Sturmian bounds for HeH₄⁵⁺ as a piece of the face-centred cubic lattice

Nuclei 1–5, of charges 1, 2, 1, 1, 1, are fixed at (0,0,1), (1,1,1), (2,1,0), (3,1,1) and (4,2,1), in units of 1.2/√2. An electron in ℝ³, at distances r₁, …, r₅ from them, has H = −½Δ − 1/r₁ − 2/r₂ − 1/r₃ − 1/r₄ − 1/r₅ in atomic units. We enclose its ground energy E.

Bounds are rounded outwards (lower ones down, upper ones up), and the ratios Mv/v up for E's lower bound and down for its upper one. Gaps and percentages of −E come from the printed bounds.

The point group is C₁, and no two sites are equivalent. The table gives the distances Rᵢⱼ, the potential of the other charges Zⱼ, and ⟨H⟩ (rounded up) in each nucleus's own 1s orbital. Distances, overlaps and matrices are shown rounded, but used unrounded.
site | to 1 | to 2 | to 3 | to 4 | to 5 | Σ Zⱼ/Rᵢⱼ | 1s energy
1 | 0 | 1.2 | 2.08 | 2.68 | 3.79 | 2.78 | −2.92
2 | 1.2 | 0 | 1.2 | 1.70 | 2.68 | 2.63 | −4.57
3 | 2.08 | 1.2 | 0 | 1.2 | 2.08 | 3.46 | −3.41
4 | 2.68 | 1.70 | 1.2 | 0 | 1.2 | 3.22 | −3.27
5 | 3.79 | 2.68 | 2.08 | 1.2 | 0 | 2.32 | −2.62
Site 2 gives E ≤ −4.57, and merging all 6 units of charge gives E ≥ −18.

In the inner product of −½Δ + k²/2, k/rᵢ = Σₙ Pᵢₙ/n, where Pᵢₙ projects on the n² Sturmians of shell n about site i (hydrogen orbitals, all with exponent k). So H ≥ −k²/2 exactly when K = Σ ZᵢPᵢₙ/n is at most k (Birman–Schwinger). Past shell N, replacing 1/n by 1/(N+1) raises K and gives a lower bound on E, while replacing it by 0 gives an upper bound. As Σₙ Pᵢₙ = 1, either leaves a finite matrix.

For N = 1, K ≤ 3 + ½Σ ZᵢPᵢ₁, and that sum's nonzero eigenvalues are those of Mᵢⱼ = S(Rᵢⱼ)Zⱼ, with the overlap S(R) = (1+kR)e^(−kR). For a positive v, the top one lies between the least and greatest (Mv)ᵢ/vᵢ (Collatz–Wielandt). At k = 4.1, S(1.2) = 0.043, S(1.70) = 0.0076, S(2.08) = 0.0019 and the rest are under 0.0005. Here are M and a v:
M | 1 | 2 | 3 | 4 | 5 | v | Mv/v
1 | 1 | 0.086 | 0.002 | <0.001 | <0.001 | 1 | 1.089
2 | 0.043 | 2 | 0.043 | 0.008 | <0.001 | 1 | 2.095
3 | 0.002 | 0.086 | 1 | 0.043 | 0.002 | 1 | 1.134
4 | <0.001 | 0.015 | 0.043 | 1 | 0.043 | 1 | 1.102
5 | <0.001 | <0.001 | 0.002 | 0.043 | 1 | 1 | 1.046
So K ≤ 3 + 2.095/2 ≤ 4.1, and E ≥ −8.405.
For the upper bound, K ≥ Σ ZᵢPᵢ₁. At k = 2.2, S(1.2) = 0.260, S(1.70) = 0.113, S(2.08) = 0.058, S(2.68) = 0.019 and S(3.79) = 0.0022. Here are M and a v:
M | 1 | 2 | 3 | 4 | 5 | v | Mv/v
1 | 1 | 0.520 | 0.058 | 0.019 | 0.002 | 2 | 2.365
2 | 0.260 | 2 | 0.260 | 0.113 | 0.019 | 5 | 2.230
3 | 0.058 | 0.520 | 1 | 0.260 | 0.058 | 2 | 2.486
4 | 0.019 | 0.226 | 0.260 | 1 | 0.260 | 1 | 2.688
5 | 0.002 | 0.038 | 0.058 | 0.260 | 1 | 0 | –
So K reaches 2.230 ≥ 2.2, and E ≤ −2.42.

More shells, with k tuned, give these bounds in interval arithmetic.
N | functions | tail 6/(N+1) | lower | upper | gap/(−E) | time
1 | 5 | 3 | −8.02 | −2.53 | 118% | 20 ms
2 | 25 | 2 | −5.77 | −3.36 | 52% | 20 ms
3 | 70 | 3/2 | −5.10 | −4.00 | 24% | 30 ms
4 | 150 | 6/5 | −4.88 | −4.33 | 12% | 40 ms
6 | 455 | 6/7 | −4.75 | −4.58 | 3.6% | 0.2 s
8 | 1020 | 2/3 | −4.718 | −4.646 | 1.5% | 0.8 s
10 | 1925 | 6/11 | −4.707 | −4.667 | 0.86% | 3.6 s
From N = 6 to 10 the gap falls like N^−2.8. The upper bound passes site 2's −4.57 by N = 6. An uncertified Ritz calculation in 260 Gaussians gives −4.692.

A cut only misprices the weight beyond it. Here, uncertified, are the N = 10 trial state's weights ⟨Pᵢₙ⟩ in percent, the Gaussians' ⟨1/rᵢ⟩ = −∂E/∂Zᵢ, and the same derivative of the N = 2 lower bound.
site | n=1 | 2 | 3 | 4 | 5 | 6 | 7 | n>7 | ⟨1/rᵢ⟩ | at N=2
1 | 5.6 | 22.4 | 37.5 | 21.3 | 5.7 | 2.3 | 1.3 | 3.9 | 0.795 | 1.15
2 | 76.7 | 18.4 | 3.6 | 0.9 | 0.1 | 0.1 | 0.1 | 0.1 | 1.93 | 3.04
3 | 13.9 | 31.9 | 32.2 | 11.5 | 4.0 | 1.9 | 1.1 | 3.5 | 0.968 | 1.17
4 | 3.9 | 13.7 | 29.1 | 27.8 | 11.0 | 4.9 | 2.6 | 7.0 | 0.673 | 1.06
5 | 0.2 | 1.2 | 6.0 | 16.4 | 25.2 | 20.4 | 9.8 | 20.8 | 0.401 | 1.03
So ⟨−½Δ⟩ ≈ −4.692 + 0.795 + 2×1.93 + 0.968 + 0.673 + 0.401 ≈ 2.0. Cutting only some sites from 6 shells to 2 drops the lower bound from −4.749 to −5.109 for {5} (7.7% of −E), −4.942 for {4} (4.1%), −4.864 for {1} (2.5%), −4.842 for {3} (2.0%) and −4.757 for {2} (0.17%).

Taking one nucleus away, with the others fixed, releases its repulsion less the rise in E:
removed | N | new E | repulsion lost | net energy released
1 | 8 | [−3.979, −3.923] | [2.783, 2.784] | [1.999, 2.096]
2 | 8 | [−2.477, −2.463] | [5.257, 5.258] | [3.013, 3.068]
3 | 10 | [−3.829, −3.787] | [3.462, 3.463] | [2.542, 2.625]
4 | 8 | [−4.084, −4.019] | [3.217, 3.218] | [2.52, 2.64]
5 | 8 | [−4.313, −4.276] | [2.323, 2.324] | [1.892, 1.970]
Losing nucleus 2 provably releases most among these.